Cutting a 2×8 ladder into fragments: lower bounds in the Hubbard model

The 16 sites have one orbital each, and the 22 bonds are 1–2–…–8, 9–10–…–16, 1–9, 2–10, 3–11, 4–12, 5–13, 6–14, 7–15 and 8–16. The Hamiltonian is H = −t Σ hᵢⱼ + U Σ nᵢ↑nᵢ↓, where hᵢⱼ = Σσ (c†ᵢσ cⱼσ + h.c.) hops along a bond. Here t = 1 and U = 4, so energies are in units of t.

We bound E₀, the lowest energy of this finite lattice model with eight electrons, using interacting pieces of at most six sites.

Bounds are rounded outwards (lower ones down, upper ones up), unless marked “about”. Gaps and percentages come from the printed numbers.

From above, the best determinant found, which breaks spin symmetry with |n↑ − n↓| up to 0.23, gives −13.612 and a matrix-product state of bond dimension 200 gives E₀ ≤ −15.072, with a hopping energy of −16.5. For a lower bound, put xᵢ = nᵢ − 1 and qᵢ = xᵢ²/2. Since Σxᵢ = −8, the on-site terms equal 4Σqᵢ − 16, and any multiple μ(Σxᵢ + 8) can be subtracted. If H is cut into pieces, E₀ is at least the sum of their lowest eigenvalues, each taken over all electron numbers N and spins S (Anderson's bound).

Start with the stars (a site and its neighbours). Each term is shared equally among those of the 16 pieces that contain it. Here μ = −3, which leaves a constant of 8. Like pieces share a row.

piece | how many | N, S | energy ≥
−(1/2)(h₁₂ + h₂₃ + h₂,₁₀) + (4/3)q₁ + q₂ + q₃ + q₁₀ + x₁ + (3/4)(x₂ + x₃ + x₁₀) | 4 | 2, 0 | −2.031
−(1/2)(h₁₂ + h₁₉) + (4/3)(q₁ + q₉) + q₂ + x₁ + x₉ + (3/4)x₂ | 4 | 2, 0 | −1.398
−(1/2)(h₂₃ + h₃₄ + h₃,₁₁) + q₂ + q₃ + q₄ + q₁₁ + (3/4)(x₂ + x₃ + x₄ + x₁₁) | 8 | 2, 0 | −1.982

So E₀ ≥ 8 − 4×2.031 − 4×1.398 − 8×1.982 = −21.572. The pieces' ground states disagree: ⟨h₁₂⟩ is 1.03 in {1, 2, 3, 10} but 1.35 in {1, 2, 9} (the symmetry-averaged trial state has 0.82), and ⟨q₁⟩ is 0.207 in {1, 2, 9} but 0.343 in {1, 2, 3, 10} (the trial state has 0.269). Moving a little of a term to the piece where it contributes the higher energy raises the sum.

The next table tunes the shares, then adds a free-electron piece that spans the whole graph (its minimum is −Σ|one-electron levels|), and then lets overlapping pieces trade terms Sᵢ·Sⱼ, xᵢxⱼ and longer hops that cancel in the sum. Each entry has its own tuned μ. A piece that lies inside a larger one is dropped.

pieces | how many | sites in each | equal | tuned | free piece | trades | gap/hopping energy | seconds
bonds | 22 | 2 | −22.025 | −22.001 | −17.518 | −17.518 | 15% | 0.9
stars | 16 | 3–4 | −21.408 | −19.320 | −16.937 | −16.201 | 6.8% | 1.8
connected triples | 40 | 3 | −21.077 | −19.900 | −16.964 | −16.769 | 10% | 2.2
squares | 7 | 4 | −19.438 | −19.429 | −16.938 | −16.820 | 11% | 1.3
connected sets of four | 65 | 4 | −20.800 | −19.282 | −16.926 | −16.104 | 6.3% | 19
fused squares (joined in pairs where they share a bond) | 6 | 6 | −15.994 | −15.699 | −15.699 | −15.605 | 3.2% | 11
bonds with all their neighbours | 16 | 6 | −17.159 | −15.699 | −15.699 | −15.567 | 3.0% | 40

For the bonds with all their neighbours, the three steps remove 70%, 0% and 6% of the equal shares' gap. The connected triples end above the squares, although the latter have up to four sites. Without the free piece, the tuned bonds, stars, connected triples, squares and connected sets of four do worse than simply dropping U, which gives about −17.52.

Here is a whole certificate on the fused squares, with the shares from the column “tuned” rounded. Here μ = −2.48, which leaves a constant of 3.84. Copies are images under the symmetries of H. A piece's slack is its mean in the symmetry-averaged trial state less its bound.

piece | copies | N, S | energy ≥ | slack
−(h₁₂ + h₁₉ + h₉,₁₀) − 0.71(h₂₃ + h₁₀,₁₁) − 0.93h₂,₁₀ − 0.15h₃,₁₁ + 4(q₁ + q₉) + 3.77(q₂ + q₁₀) + 0.57(q₃ + q₁₁) + 2.48(x₁ + x₉) + 2.31(x₂ + x₁₀) + 0.42(x₃ + x₁₁) | 2 | 3, 1/2 | −4.987 | 0.067
−0.29(h₂₃ + h₁₀,₁₁) − 0.07h₂,₁₀ − 0.37(h₃₄ + h₁₁,₁₂) − 0.58h₃,₁₁ − 0.1h₄,₁₂ + 0.23(q₂ + q₁₀) + 2.23(q₃ + q₁₁) + 0.51(q₄ + q₁₂) + 0.17(x₂ + x₁₀) + 1.35(x₃ + x₁₁) + 0.3(x₄ + x₁₂) | 2 | 3, 1/2 | −1.811 | 0.106
−0.63(h₃₄ + h₁₁,₁₂) − 0.27h₃,₁₁ − 0.5(h₄₅ + h₁₂,₁₃) − 0.77h₄,₁₂ − 0.13h₅,₁₃ + 1.2(q₃ + q₁₁) + 3.05(q₄ + q₁₂) + 0.44(q₅ + q₁₃) + 0.71(x₃ + x₁₁) + 1.87(x₄ + x₁₂) + 0.31(x₅ + x₁₃) | 2 | 3, 1/2 | −2.978 | 0.146

So E₀ ≥ 3.84 − 2×4.987 − 2×1.811 − 2×2.978 = −15.712. The slacks of all copies add up to 0.638, which is this certificate's gap up to rounding, and 46% of that lies in the piece on {3, 4, 5, 11, 12, 13} and its image. The best entry in the table of all the cuts gives −15.567 ≤ E₀ ≤ −15.072.